Weighted cluster bounds for the Hubbard model with exchange on the square lattice at n = 1

Spin-½ electrons move on an infinite two-dimensional lattice. The bond vectors, in the lattice basis, are (1,0), (0,1). Each site has four bonds.

  H = Σ_bonds [−t T_ij + J S_i·S_j] + Σ_sites (U/2) q_i²,

with T_ij = Σ_σ (c†_iσ c_jσ + h.c.), q_i = n_i − 1 and S_i the spin at i. Here t = 1, J = −1 and U = 8. There is n = 1 electron per site, and e is the ground-state energy per site. How well do clusters of 2 to 8 sites bound e from below?

Bounds are rounded outwards (lower ones down, upper ones up), and levels are rounded down unless marked “about”; a tiny safety margin can shift even round values. Unless stated otherwise, gaps and percentages come from the printed numbers.

Single bonds. Sharing each site's terms equally among its bonds writes H as a sum of two-site operators h.
  2 per cell: h = −T_12 − S_1·S_2 + (q_1² + q_2²). Its covalent and even ionic singlets form [[0.75, −2], [−2, 2]]. With N = 0 to 4 electrons the lowest levels are 2, 0, 1.375 − 0.125√281 ≥ −0.7204, 0 and 2.
The minima add, so e ≥ 2 × (−0.7204) = −1.4408.

Upper bounds come from trial states. Uncorrelated sites, filled at random so as to minimize just the on-site terms, have energy 0. A Hartree–Fock state (local spins up to 0.50, a net spin of 0.50 per site) gives e ≤ −0.499999. Separate strips holding 7/8 of the bonds, in matrix-product states of bond dimension 1, give e ≤ −0.437499. A gap is the distance from a lower bound to −0.499999, relative to the energy 0.499999 gained over the uncorrelated sites.

Anderson's clusters. Averaging a ground state over the lattice's symmetries keeps its energy and gives equivalent terms equal means. So if a cluster operator h has the same total coefficient, for each type of term, as one cell of H, then e = ⟨h⟩, which is at least the lowest level λ of h over all sectors of particle number and Sᶻ. Particle–hole symmetry makes a chemical potential unnecessary. A cluster's means refer to the lowest state of h, or to a mixture if there are several. The table gives the lower bound on e when each total is shared equally, and when the shares are optimized. Sites are named by position, so 10 is the site at (1,0).
row | sites | shape | bonds | largest sector | equal weights | optimized | gap | seconds
(a) | 00 01 10 | path | 2 | 9 | −0.954861 | −0.840266 | 68% | <0.1
(b) | 00 01 10 11 | 4-ring | 4 | 36 | −0.638926 | −0.638926 | 28% | <0.1
(c) | 00 01 02 11 | star | 3 | 36 | −0.820218 | −0.630847 | 26% | <0.1
(d) | 00 01 02 10 11 | 4-ring, one dangling site | 5 | 100 | −0.624883 | −0.542578 | 8.5% | 0.2
(e) | 01 10 11 12 21 | star | 4 | 100 | −0.762686 | −0.530777 | 6.2% | <0.1
(f) | 00 01 02 10 11 12 | two 4-rings | 7 | 400 | −0.540406 | −0.501502 | 0.30% | 0.2
(g) | 01 02 10 11 12 21 | 4-ring, two dangling sites | 6 | 400 | −0.618395 | −0.500001 | 0.00040% | 0.3
(h) | 00 01 02 10 11 12 21 | two 4-rings, one dangling site | 8 | 1225 | −0.553231 | −0.500001 | 0.00040% | 0.9
(i) | 00 01 02 10 11 12 20 21 | three 4-rings | 10 | 4900 | −0.514339 | −0.500001 | 0.00040% | 7
(j) | 01 02 10 11 12 13 21 22 | two 4-rings, two dangling sites | 9 | 4900 | −0.561538 | −0.500001 | 0.00040% | 4
With equal weights (e), (h) and (j) each lose to some smaller cluster. Optimized, (f) with 6 sites beats every equal-weight row. At equal size, optimized (c) beats (b), (e) beats (d) and (g) beats (f) despite having fewer bonds.

Number the sites as listed, from 1. Row (a) has bonds 12 13. Its optimized weights round to
  h = −2(T_12 + T_13)/2 − 2(S_1·S_2 + S_1·S_3)/2 + 2.84 q_1² + 1.16(q_2² + q_3²)/2.
With 0, 1, 2, … electrons the lowest levels are about 4.00, 0.48, −0.57, −0.840, −0.57, 0.48, 4.00. The proved minimum gives e ≥ −0.840266.

Row (e) has bonds 13 23 34 35. Its optimized weights round to
  h = −2(T_13 + T_23 + T_34 + T_35)/4 − 2(S_1·S_3 + S_2·S_3 + S_3·S_4 + S_3·S_5)/4 + 1.44(q_1² + q_2² + q_4² + q_5²)/4 + 2.56 q_3².
The levels are about 4.00, 1.05, 0.28, −0.04, −0.36, −0.531, −0.36, −0.04, 0.28, 1.05, 4.00. The proved minimum gives e ≥ −0.530777.

Row (f) has bonds 12 14 23 25 36 45 56. Its optimized weights round to
  h = −1.211(T_12 + T_23 + T_45 + T_56)/4 − 0.151(T_14 + T_36)/2 − 0.638 T_25 − 1.446(S_1·S_2 + S_2·S_3 + S_4·S_5 + S_5·S_6)/4 − 0.027(S_1·S_4 + S_3·S_6)/2 − 0.527 S_2·S_5 + 1.114(q_1² + q_3² + q_4² + q_6²)/4 + 2.886(q_2² + q_5²)/2.
The levels are about 4.00, 1.82, 0.60, 0.22, −0.13, −0.39, −0.502, −0.39, −0.13, 0.22, 0.60, 1.82, 4.00. The proved minimum gives e ≥ −0.501530. A separate certificate, not shown, has less rounded coefficients, and its own minimum over all particle numbers gives −0.501502.

Row (g) has bonds 12 14 25 34 45 46. In its certificate, h is the sum over rows of the coefficient times the average of the operators.
operators | equal share | mean at equal shares (uncertified) | optimized coefficient, rounded
T_ij, total −2:
  T_12, T_25 | 1/3 | 0.70 | −0.351
  T_14, T_45 | 1/3 | 0.94 | −1.076
  T_34, T_46 | 1/3 | 0.45 | −0.573
q_i², total 4:
  q_1², q_5² | 1/3 | 0.22 | 1.235
  q_2² | 1/6 | 0.19 | 0.208
  q_3², q_6² | 1/3 | 0.07 | 0.446
  q_4² | 1/6 | 0.30 | 2.111
S_i·S_j, total −2:
  S_1·S_2, S_2·S_5 | 1/3 | −0.02 | −0.423
  S_1·S_4, S_4·S_5 | 1/3 | −0.13 | −1.12
  S_3·S_4, S_4·S_6 | 1/3 | 0.05 | −0.457
The levels are about 4.00, 1.50, 0.61, 0.12, −0.21, −0.39, −0.500, −0.39, −0.21, 0.12, 0.61, 1.50, 4.00. The proved minimum gives e ≥ −0.500001. Equal weights let ⟨T_14⟩ exceed ⟨T_34⟩ by 0.49, and the optimum brings both to about 0.00.

Reweighting (g) gains 0.118394, or 99.998% of its gap at equal weights. By the unrounded bounds of separate runs, reweighting only q_i² gives 88% of that gain, only T_ij gives 10% and only S_i·S_j gives 7%. Reweighting all but q_i² gives 14%, all but T_ij gives 92% and all but S_i·S_j gives 97%.

Result: −0.500001 ≤ e ≤ −0.499999, so the bounds meet to within a few units of the last digit. The lower bound comes from row (g), as worked above.